Heat-bath dynamics of the paths of a 3-state Markov chain

A doubly infinite sequence of the letters a, b, c is a stationary Markov chain, whose transition matrix is [[1,2,1], [0,0,4], [2,2,0]]/4. At rate 1 each site is redrawn given all the others. Bound the generator's gap Δ in equilibrium.

All bounds are rounded outwards (lower ones down, upper ones up). The percentage width comes from the printed bounds, as does the percentage after “at least”, which is rounded down.

Minus the generator is H = Σhᵢ, with projectors hᵢ = 1 − (conditional average over site i). In each context, with a dot for that site, the odds of a:b:c are
1:0:2 in a·a
1:0:1 in a·b
1:8:0 in a·c
1:4:0 in c·c
Elsewhere its value is forced.
The moves connect all fillings of 3 or more sites, so only constants are invariant.

H² is H plus anticommutators, and only nearby ones can be negative. They obey {hᵢ,hⱼ} ≥ −c(hᵢ + hⱼ), with c the largest canonical correlation below 1 between the two sites, given the rest. The leading cases, one for each nonzero value:
context | joint weights | c²
a··a | [[1,0,2], [0,0,16], [2,0,0]] | 20/27
a··b | [[1,0,1], [0,0,8], [2,0,0]] | 7/9
a··c | [[1,8,0], [0,0,0], [2,8,0]] | 8²/(9·10·3·16) = 2/135
c··a | [[1,0,2], [0,0,8], [0,0,0]] | 8²/(3·8·1·10) = 4/15
c··b | [[1,0,1], [0,0,4], [0,0,0]] | 4²/(2·4·1·5) = 2/5
So c ≤ 0.882: H² ≥ (1 − 2c)H has coefficient −0.764 and fails.

The transfer matrix on a, b, c is [[1,2,1], [0,0,4], [2,2,0]]/4. From (2x + 1)(4x + 1)(x − 1) = 0 its top eigenvalue is 1, with left vector (4, 5, 6) and right (1, 1, 1). So P(aa) = 1/15, P(ab) = 2/15, P(ac) = 1/15, P(bc) = 1/3, P(ca) = 1/5, P(cb) = 1/5.

Upper bounds. A test function Σₓe^(ikx)uₓ gives Δ ≤ f/S, its Dirichlet form over its variance, per site. Below, [w] is 1 where the string w occurs and 0 elsewhere. For u = [b] − [c] at k = π, f sums probability × rate × |change|² over one direction of each move that contributes: a(b→a) 2/15 × 1/9 × 1; a(c→a)a 1/30 × 1/3 × 1; a(c→a)b 1/30 × 1/2 × 1; c(b→a) 1/5 × 1/5 × 1. S is the Fourier sum of the covariances at all distances. The best few distinct bounds from each length of string, with k the best multiple of π/2 or π/3 for each u:
u | mean | covariance at distance 0, 1, … | k | S | f | Δ ≤
[b] | 1/3 | 2/9, −1/9, 1/18 | π | 2/3 | 37/675 | 37/450
[c] | 2/5 | 6/25, −4/25, 9/100 | π | 14/15 | 1/36 | 5/168
[a] − [c] | −2/15 | 146/225, −49/225, 37/450 | π | 62/45 | 112/675 | 56/465
[b] − [c] | −1/15 | 164/225, −121/225, 281/900 | π | 28/9 | 223/2700 | 0.0266
[bc] | 1/3 | 2/9, −1/9, 1/18 | π | 2/3 | 37/675 | 37/450
[cb] | 1/5 | 4/25, −1/25, 3/50 | π | 8/15 | 17/300 | 17/160
[cab] | 1/10 | 9/100, −1/100, −1/100 | 2π/3 | 9/65 | 1/60 | 13/108
[cbc] | 1/5 | 4/25, −1/25, 3/50 | π | 8/15 | 17/300 | 17/160
Optimizing u on 2, 3, 4, 5, 6 sites (3, 6, 12, 24, 48 parameters, 0.08 s) gives Δ ≤ 0.0174, 0.01276, 0.01255, 0.01252, 0.01249 at k = π.

Lower bounds. Let εₘ be the least nonzero level of m consecutive terms with the worst fixed boundary. Terms more than 1 apart commute, so their products are ≥ 0, and ‖h‖ ≤ 1. Squaring the block and adding its translates, as Knabe did, then gives Δ ≥ (mεₘ − 1)/(m − 1), which no length below makes positive. A semidefinite program also finds a γ for which H² − γH splits into positive m-term pieces and positive distant products, so Δ ≥ γ.
m | largest matrix | εₘ ≥ | that boundary | unknowns in the program | γ | seconds
2 | 4 | 0.1180 | a…b | 4 | fails (≈ −0.53) | 0.02
3 | 8 | 0.0269 | a…a | 26 | fails (≈ −0.041) | 0.03
4 | 16 | 0.0217 | c…a | 126 | 0.00498 | 0.1
5 | 32 | 0.0205 | a…b | 550 | 0.0113 | 0.3
6 | 64 | 0.0177 | c…b | 2294 | 0.01221 | 5
7 | 128 | 0.0170 | a…b | – | not run | 0.06
8 | 256 | 0.0157 | a…b | – | not run | 0.2

So 0.01221 ≤ Δ ≤ 0.01249, a width of 2.2% of the upper bound. The level ε₈ exceeds Δ by at least 25%.